Bounds on an excitation energy: 5 electrons in 4 orbitals of the radical O=[SH] with its O–S bond stretched to 3.20 Å

The radical HOS (SMILES O=[SH]), with its O–S bond stretched from 1.47 to 3.20 Å. We keep 5 electrons in 4 atom-centred combinations of ROHF/cc-pVDZ orbitals of the doublet, and freeze the other 20. They are 1 = p(O→S), 2 = p(S→O), 3 = pz(S), 4 = pz(O).
H = Σ h_pq E_pq + ½ Σ (pq|rs) (E_pq E_rs − δ_qr E_ps), where E_pq = a†_p↑ a_q↑ + a†_p↓ a_q↓. It is defined by these rounded integrals, in millihartree, with h_pq = h_qp and (pq|rs) = (qp|rs) = (rs|pq). Any others are small, and are set to zero.
h11 = −1883, h22 = −1616, h33 = −1586, h44 = −1889, h12 = 1, h34 = −1
(11|11) = 761, (11|22) = 190, (11|33) = 167, (11|44) = 711, (22|22) = 467, (22|33) = 418, (22|44) = 178, (33|33) = 477, (33|44) = 159, (44|44) = 823
(12|12) = 2, (14|14) = 39, (23|23) = 26
(11|12) = −13, (11|34) = −2, (22|12) = −4, (33|12) = −5, (44|12) = −14, (44|34) = −3
(13|23) = −1, (14|23) = 1, (14|24) = −1

How far is the second doublet level of one symmetry above the first, and what is that state made of? Answer with proved bounds. The answer is for this Hamiltonian, not the real molecule. The exact low levels and their states were computed first, by diagonalization. No proof relies on them, but they were used to pose the problem, and help to choose the symmetry, where to start, which bounds to try or keep and when to stop. A ket such as |ud2u⟩ is the normalized, spin-adapted configuration with those occupations n1, n2, …, where u and d are single electrons that raise and lower the running spin by ½ (Condon–Shortley phases, creators in orbital order). Numbers are shown rounded, so 0.00 need not be exactly zero, and bounds are rounded outwards. Any number whose inputs aren't all shown comes from unrounded values, and a list of the lowest or largest may stop within a tie.

Setting up
Every term of H conserves the parity of n3 + n4. E₁ ≤ E₂ ≤ … are the levels of H on the 10 doublet configurations of 5 electrons with n3 + n4 odd.
Measure energies from ⟨ud2u|H|ud2u⟩ = −5559.5. The mean field of |ud2u⟩, F_pq = h_pq + Σ_r n_r [(pq|rr) − ½(pr|rq)], has F11 = −288, F22 = −205.5, F33 = −378, F44 = −290 and F12 = −30, with the rest at most 4.5 in size.
The lowest diagonal energies:
  |ud2u⟩ at 0
  ⟨uu2d|H|uu2d⟩ = −2(12|12) + (14|14) = −2·2 + 39 = 35
  |02u2⟩ at 93.5, |22u0⟩ at 103.5, |202u⟩ at 339.5

A lower bound on E₅
Bounds on E₃, E₄, E₅ and E₆ were sought with four model spaces from a greedy search, and the one below was picked for a wide gap, favouring fewer states to follow. Gershgorin's theorem, with positive weights w, comes from a square (w_g c_f ± w_f c_g)² in the amplitudes of each two coupled configurations. Outside a chosen model space, it puts H above the diagonal matrix G_f = H_ff − R_f/w_f, with R_f = Σ |H_fg| w_g over the others outside. If the model space has m configurations, then by min-max level m + 1 is at least the lowest row G_f.
Take |ud2u⟩, |uu2d⟩, |02u2⟩ and |22u0⟩ as the model space. Equal weights give:
  |202u⟩: 339.5 − (26 to |220u⟩ + 8 to |20u2⟩ + 2 to |022u⟩ + 1.9 to 2 others) = 302
  |udu2⟩: 340.5 − (62 to |20u2⟩ + 22.5 to |uud2⟩ + 0.71 to |220u⟩ + 0.71 to |202u⟩) = 255
The other four rows are at least 336. So E₅ ≥ 255. No weights can lift every row above a configuration's second-order energy, the lowest root of t = H_ff − Σ H_fg²/(H_gg − t), since each neighbour g needs w_g ≥ |H_fg| w_f/(H_gg − t). The lowest root, for |udu2⟩, is t = 340.5 − 23²/(362.5 − t) − 62²/(1431.5 − t) − 0.71²/(339.5 − t) − … = 324. The true limit for weights is 323 (computed), the lowest level outside the model space if every coupling is made negative. To reach a target t, start at w = 1 and keep raising each weight to the first whole number above R_f/(H_ff − t).
Take the target t = 320, which bisection finds to be the highest multiple of 20 that weights of up to 10 reach. Two rows fall short, needing 38/19.5 = 1.9 for |202u⟩ and 85.4/20.5 = 4.2 for |udu2⟩. The weights settle at 9 for |udu2⟩; 5 for |uud2⟩; 4 for |202u⟩; 2 for |220u⟩; 1 elsewhere. For example:
  |udu2⟩: 340.5 − (22.5·5 to |uud2⟩ + 62 to |20u2⟩ + 4.2 to 2 others)/9 = 321
  |uud2⟩: 362.5 − (22.5·9 to |udu2⟩ + 1.2·4 to |202u⟩ + 3.7 to 2 others)/5 = 320
So E₅ ≥ 320.

Trial states for E₁ and E₂
The eigenvalues θ₁ ≤ θ₂ ≤ … of H in a trial space of selected configurations (Ritz values) bound the levels from above. Their unit vectors φ_k, with the largest coefficient positive, have residuals r_k = (H − θ_k)φ_k outside that space. Select |ud2u⟩, |uu2d⟩, |02u2⟩ and |22u0⟩, and follow four states. Their matrix's lower triangle:
  |ud2u⟩: 0
  |uu2d⟩: 33.77, 35
  |02u2⟩: 0.71, 1.2, 93.5
  |22u0⟩: 0.71, 1.2, 39, 103.5
Then θ = (−20.5, 55.5, 59.2, 137.9) and |r|² = (2740, 1040, 1420, 988). Here φ₁ = 0.85|ud2u⟩ − 0.52|uu2d⟩ + …; φ₂ = 0.85|uu2d⟩ + 0.52|ud2u⟩ − 0.04|02u2⟩ + …; φ₃ = 0.75|02u2⟩ − 0.66|22u0⟩ + 0.03|uu2d⟩ + 0.02|ud2u⟩; φ₄ = 0.75|22u0⟩ + 0.66|02u2⟩ + 0.02|uu2d⟩ + 0.01|ud2u⟩. Lehmann's bound is Temple's for m states at once. If level m + 1 is at least β > θ_m, then levels 1 to m are at least the eigenvalues, in order, of the matrix L_kl = θ_k δ_kl − r_k·r_l/√((β − θ_k)(β − θ_l)). With β = 320, L11 = −20.539 − 2740/341 = −28.6, L22 = 55.49 − 1041/264.5 = 51.55, L33 = 59.185 − 1420/261 = 53.74, L44 = 137.87 − 988/182 = 132.44, L12 = −1640/√(341·264.5) = −5.5, L24 = 196/√(264.5·182) = 0.89 and L34 = −1160/√(261·182) = −5.3. The other entries are no larger than the last three. Its eigenvalues give E₁ ≥ −29.0, E₂ ≥ 51.53, E₃ ≥ 53.7 and E₄ ≥ 132.8. From here, aim for a window of at most 10 on E₂ − E₁.
Large residuals:
  |202u⟩: H_ff = 339.5, r₁ = −0.85·49 − 0.52·1.2 = −42, r₂ = −24, r₃ = −0.84, r₄ = −0.58
  |udu2⟩: H_ff = 340.5, r₁ = 5.1, r₂ = 5.2, r₃ = −0.75·48.8 − 0.66·1.4 + 0.018·6 = −37, r₄ = −31
  |022u⟩: H_ff = 504.5, r₁ = −0.85·36 + 0.52·1.2 + 0.00022·4 = −30, r₂ = −20, r₃ = 2.3, r₄ = 2.2
Add |202u⟩, the best one of these for the windows on E₁ and E₂. Then θ = (−25.55, 53.58, 59.18, 137.87) and |r|² = (981, 391, 1420, 987). With β = 320, L11 = −25.546 − 981.3/345.5 = −28.386, L22 = 53.584 − 391/266.4 = 52.12, L33 = 59.18 − 1420/261 = 53.7, L44 = 137.866 − 987.4/182.13 = 132.445, L12 = −577/√(345.5·266.4) = −1.9, L14 = 244/√(345.5·182.13) = 0.97 and L34 = −1160/√(261·182.13) = −5.3. The other entries are no larger than the last three. Its eigenvalues give E₁ ≥ −28.45, E₂ ≥ 51.72, E₃ ≥ 53.7 and E₄ ≥ 132.8. Instead, |udu2⟩ gives θ = (−20.62, 53.80, 55.70, 133.60), |r|² = (2720, 255, 837, 82.5), E₁ ≥ −28.95, E₂ ≥ 51.59; |022u⟩ gives θ = (−22.29, 54.62, 59.18, 137.86), |r|² = (1840, 611, 1410, 982), E₁ ≥ −27.82, E₂ ≥ 52.05.

Result
The states that were shown but not kept give E₂ ≥ 52.05 and E₁ ≥ −27.82.
E₂ lies in [52.05, 53.59] and E₁ lies in [−27.82, −25.54]. So the excitation energy, E₂ − E₁, is between 52.05 + 25.54 = 77.59 and 53.59 + 27.82 = 81.41, or in [2.11, 2.22] eV. Diagonalization gives E₂ − E₁ = 79.77 (computed).

The state of E₂
Here φ₁ = 0.87|ud2u⟩ − 0.49|uu2d⟩ + 0.12|202u⟩ + …; φ₂ = 0.87|uu2d⟩ + 0.48|ud2u⟩ + 0.08|202u⟩ − 0.03|02u2⟩ + …; φ₃ = 0.75|02u2⟩ − 0.66|22u0⟩ + 0.02|uu2d⟩ + 0.01|ud2u⟩ + …; φ₄ = 0.75|22u0⟩ + 0.66|02u2⟩ + 0.02|uu2d⟩ + 0.01|ud2u⟩ + …. The bounds E₁ ≤ −25.54 and E₃ ≥ 53 let another level lie within |r| = 20 of θ₂, so dividing |r| by the gap gives no bound on the angle.

A second case: 5 electrons in 4 orbitals of the radical O=[SH] with its O–S bond stretched to 1.65 Å

The radical HOS (SMILES O=[SH]), with its O–S bond stretched from 1.47 to 1.65 Å. We keep 5 electrons in 4 localized ROHF/cc-pVDZ orbitals of the doublet, and freeze the other 20. Filled in the mean field: 1 = σ(O–S), 2 = p(S). Half filled: 3 = p(O). Empty: 4 = σ*(O–S).
Now H has these integrals:
h11 = −3039, h22 = −2025, h33 = −2344, h44 = −2002, h14 = −208, h23 = −254
(11|11) = 748, (11|22) = 413, (11|33) = 590, (11|44) = 573, (22|22) = 443, (22|33) = 352, (22|44) = 404, (33|33) = 702, (33|44) = 487, (44|44) = 508
(12|12) = 26, (13|13) = 37, (14|14) = 151, (23|23) = 71, (24|24) = 23, (34|34) = 23
(11|14) = 120, (11|23) = 86, (22|14) = −39, (22|23) = −35, (33|14) = 164, (33|23) = 136, (44|14) = 55, (44|23) = 36
(12|13) = 19, (12|24) = −15, (12|34) = 15, (13|24) = 5, (13|34) = 25, (14|23) = 77

How far is the second doublet level of one symmetry above the first, and what is that state made of? Answer with proved bounds. Again the exact levels and states were used to pose the problem, and help to choose the symmetry, where to start, which bounds to try or keep and when to stop.

Setting up
Every term of H conserves the parity of n2 + n3. E₁ ≤ E₂ ≤ … are the levels of H on the 10 doublet configurations of 5 electrons with n2 + n3 odd.
Measure energies from ⟨22u0|H|22u0⟩ = 2h11 + 2h22 + h33 + (11|11) + (22|22) + 4(11|22) + 2(11|33) + 2(22|33) − 2(12|12) − (13|13) − (23|23) = −2·3039 − 2·2025 − 2344 + 748 + 443 + 4·413 + 2·590 + 2·352 − 2·26 − 37 − 71 = −7905. The mean field of |22u0⟩ has F11 = −919.5, F22 = −465.5, F33 = −217, F44 = 253.5 and F23 = −68, with the rest at most 0.5 in size.
The lowest diagonal energies:
  |22u0⟩ at 0
  ⟨2u20|H|2u20⟩ = F33 − F22 + ½(33|33) − (22|33) + ½(23|23) = −217 + 465.5 + ½·702 − 352 + ½·71 = 283 (p(S) → p(O))
  |2u02⟩ at 629
  ⟨u2du|H|u2du⟩ = F44 − F11 − (11|44) + 1.5(13|13) + ½(14|14) = 253.5 + 919.5 − 573 + 1.5·37 + ½·151 = 731 (σ → σ*)
  |20u2⟩ at 819

A lower bound on E₃
Bounds on E₃, E₄, E₅ and E₆ were sought with four model spaces from a greedy search, and the one below was picked for a wide gap, favouring fewer states to follow.
Take |22u0⟩ and |2u20⟩ as the model space. Equal weights give:
  |2u02⟩: 629 − (37 to |0u22⟩ + 30.6 to |uu2d⟩ + 29 to |20u2⟩ + 58.6 to 4 others) = 474
  |u2du⟩: 731 − (111 to |u2ud⟩ + 69 to |ud2u⟩ + 47 to |0u22⟩ + 33 to 3 others) = 471
  |u2ud⟩: 831 − (110.9 to |u2du⟩ + 94.3 to |02u2⟩ + 94.3 to |0u22⟩ + 67.7 to 3 others) = 463.8
The other five rows are at least 592. So E₃ ≥ 463. Unequal weights were also tried, and reach 580 (computed), but the simpler bound is kept.

Trial states for E₁ and E₂
Select |22u0⟩ and |2u20⟩, and follow two states. Their matrix's lower triangle:
  |22u0⟩: 0
  |2u20⟩: 0, 283
Then θ = (0.0, 283.0) and |r|² = (35400, 101000). Here φ₁ = 1.00|22u0⟩; φ₂ = 1.00|2u20⟩. With β = 463, L11 = 0.0 − 35400/463 = −76, L22 = 283.0 − 101000/180 = −278 and L12 = 26960/√(463·180) = 93. Its eigenvalues give E₁ ≥ −315 and E₂ ≥ −40. From here, aim for a window of at most 2 on E₂ − E₁.
Large residuals:
  |uu2d⟩: H_ff = 1031, r₁ = 88, r₂ = −216
  |ud2u⟩: H_ff = 909, r₁ = 58, r₂ = −146
  |02u2⟩: H_ff = 1612, r₁ = 151, r₂ = 0
  |0u22⟩: H_ff = 1718, r₁ = 0, r₂ = 151
This step's goal is to bring the window on E₂ below 0.92. Steps of up to five configurations, from a longer list, were tried, but the best of each size falls short of that, so settle for a smaller one. Add |uu2d⟩, |ud2u⟩ and |02u2⟩, the best three of these for the windows on E₁ and E₂. Then θ = (−24.38, 209.38) and |r|² = (1820, 21700). With β = 463, L11 = −24.378 − 1818/487.4 = −28.108, L22 = 209.383 − 21700/253.6 = 123.8 and L12 = 1890/√(487.4·253.6) = 5.4. Its eigenvalues give E₁ ≥ −28.30 and E₂ ≥ 123. Choosing by |r₂| gives θ = (−12.7, 203.9), |r|² = (20500, 12500), E₁ ≥ −56.4, E₂ ≥ 156.3.
Large residuals:
  |2u02⟩: H_ff = 629, r₁ = −4.2, r₂ = 32
  |20u2⟩: H_ff = 819, r₁ = 22, r₂ = −2.3
  |u2ud⟩: H_ff = 831, r₁ = −33, r₂ = 75
  |u2du⟩: H_ff = 731, r₁ = 14, r₂ = 75
  |0u22⟩: H_ff = 1718, r₁ = −2.9, r₂ = 97
This step's goal is to bring the window on E₂ below 0.92. Steps of fewer configurations were tried first, but the best of each size falls short of that. Add all but |20u2⟩, the best four of these for the windows on E₁ and E₂. Then θ = (−26.183, 186.357) and |r|² = (451, 16.6). With β = 463, L11 = −26.1827 − 451/489 = −27.105, L22 = 186.3571 − 16.63/277 = 186.297 and L12 = −86.6/√(489·277) = −0.24. Its eigenvalues give E₁ ≥ −27.11 and E₂ ≥ 186.297. Choosing by |r₁| gives θ = (−26.718, 190.525), |r|² = (0.00456, 6110), E₁ ≥ −26.719, E₂ ≥ 168.08.

Result
The states that were shown but not kept give E₁ ≥ −26.719 and E₁ ≤ −26.718.
E₂ lies in [186.297, 186.358] and E₁ lies in [−26.719, −26.718]. So the excitation energy, E₂ − E₁, is between 186.297 + 26.718 = 213.015 and 186.358 + 26.719 = 213.077, or in [5.7964, 5.7982] eV. Diagonalization gives E₂ − E₁ = 213.049 (computed).

The state of E₂
Here φ₁ = 0.98|22u0⟩ − 0.10|2u20⟩ − 0.09|uu2d⟩ − 0.09|02u2⟩ + …; φ₂ = 0.94|2u20⟩ + 0.21|uu2d⟩ + 0.16|ud2u⟩ + 0.12|22u0⟩ + …. As E₁ ≤ −26.718 and E₃ ≥ 463, every other level is at least 213 from θ₂. The part of φ₂ on those levels is then at most |r| over that distance, so φ₂ is within arcsin(4.08/213) = 0.02 radians of the true state. Angles obey the triangle inequality, so in the true state these configurations have the weights:
  |2u20⟩: cos²(arccos 0.943 ± 0.02), in [0.876, 0.902]
  |uu2d⟩: cos²(arccos 0.206 ± 0.02), in [0.034, 0.051]
  |ud2u⟩: cos²(arccos 0.157 ± 0.02), in [0.018, 0.032]